Closed-form bounds for a C₂₄H₁₈ hydrocarbon with four hexagons in the Hubbard model

The molecule is C₂₄H₁₈, with the SMILES C(C1=CC=CC=C1)=C1C=CC2=CC(=CC3=CC=CC=C3)C=CC2=C1. Its 24 carbons, numbered in that order, have one π orbital each, and the 27 bonds are 1–2–…–7, 8–9–…–20, 21–22–23–24, 1–8, 2–7, 8–24, 11–23, 13–21 and 15–20. The Hamiltonian is H = −t Σ hᵢⱼ + U Σ nᵢ↑nᵢ↓, where hᵢⱼ = Σσ (c†ᵢσ cⱼσ + h.c.) hops along a bond. Here t = 1 and U = 12, so energies are in units of t.

We bracket E₀, the lowest energy of this finite lattice model with 24 π electrons, from the bond graph and its spectrum. Working figures are rounded, while bounds come from interval arithmetic.

Bounds are rounded outwards (lower ones down, upper ones up), and working figures to the nearest. Gaps and percentages come from the printed bounds.

The graph is bipartite, with the 12 atoms 1, 3, 5, 7, 9, 11, 13, 15, 17, 19, 22 and 24 on one sublattice and 12 on the other, so by Lieb's theorem the ground state has spin 0. Its adjacency matrix A has no zero eigenvalues, and the eigenvalues are ±x, where y = x² solves y¹² − 27y¹¹ + 315y¹⁰ − … + 16 = 0. So x = 2.3936, 2.1885, 2.1002, 1.8157, 1.4681, 1.3428, 1.1591, 1 (three times), 0.6742 and 0.1300. Dropping the repulsion gives E₀ ≥ −2Σx ≥ −32.545.

At half filling the repulsion equals 6Σ(nᵢ − 1)². Give each atom all of its repulsion and half of each hop. Its d neighbours act as one orbital with hopping √d/2, so that star's lowest energy is 3 − √(9 + d). With 18 of degree 2 and six of degree 3, E₀ ≥ −18×0.3167 − 6×0.4642 = −8.4858.

Langer and Mattis's bound splits H − 72 by spin, into two copies of Tσ + 3Σsᵢ(nᵢσ − ½), where Tσ is one spin's hopping and sᵢ = 2nᵢ,−σ − 1 = ±1 is conserved. With s the diagonal matrix of those signs, each is at least −½tr√(A² + 9 − 3(As + sA)). Changing sign on one sublattice reverses only the last term, so by concavity it can be dropped:
E₀ ≥ 72 − tr√(A² + 9) ≈ 72 − 2(3.8379 + 3.7134 + 3.6621 + 3.5067 + 3.3400 + 3.2868 + 3.2161 + 3×3.1623 + 3.0748 + 3.0028) = −8.2550, and the certified bound is E₀ ≥ −8.255.

For upper bounds, let the two spins fill the negative levels of −A with opposite staggered potentials ±Δ. At Δ = 5.8, with ω = √(x² + Δ²), each eigenvalue ±x contributes −x²/ω to the hopping energy and Δ/ω to the total staggered moment.

x | eigenvalues | ω | x²/ω | Δ/ω
2.3936 | 2 | 6.2745 | 0.9131 | 0.9244
2.1885 | 2 | 6.1992 | 0.7726 | 0.9356
2.1002 | 2 | 6.1685 | 0.7151 | 0.9403
1.8157 | 2 | 6.0776 | 0.5424 | 0.9543
1.4681 | 2 | 5.9829 | 0.3602 | 0.9694
1.3428 | 2 | 5.9534 | 0.3029 | 0.9742
1.1591 | 2 | 5.9147 | 0.2271 | 0.9806
1.0000 | 6 | 5.8856 | 0.1699 | 0.9855
0.6742 | 2 | 5.8391 | 0.0778 | 0.9933
0.1300 | 2 | 5.8015 | 0.0029 | 0.9997

The hopping energy is −8.8476, and the moment per atom is m = 0.96903. Each atom's double occupancy is (1 − mᵢ²)/4, and uneven moments only lower the total, so this spin-density wave's repulsion is at most 72(1 − m²) ≈ 4.3906, and E₀ ≤ −4.456.

A product of singlets puts the six-electron ground state on the hexagons {2, 3, 4, 5, 6, 7}, {8, 9, 10, 11, 23, 24} and {15, 16, 17, 18, 19, 20} (at most −1.3998 each) and the two-electron one on 13–14 and 21–22 (6 − √40 = −0.3246 each), and leaves one electron on each of atoms 1 and 12. The other seven bonds average to zero, so E₀ ≤ −4.848.

With the product of singlets, −8.255 ≤ E₀ ≤ −4.848, a gap of 70% of that state's binding energy from separate atoms. The ground state is also a trial state at any other U′, with energy E₀ + (U′ − 12)D, where D = Σ⟨nᵢ↑nᵢ↓⟩. Langer and Mattis's bound is −13.961 at U′ = 6 and −2.967 at U′ = 36, so (−2.967 + 4.848)/24 ≤ D ≤ (−4.848 + 13.961)/6. The mean double occupancy D/24 therefore lies between 0.003 and 0.064.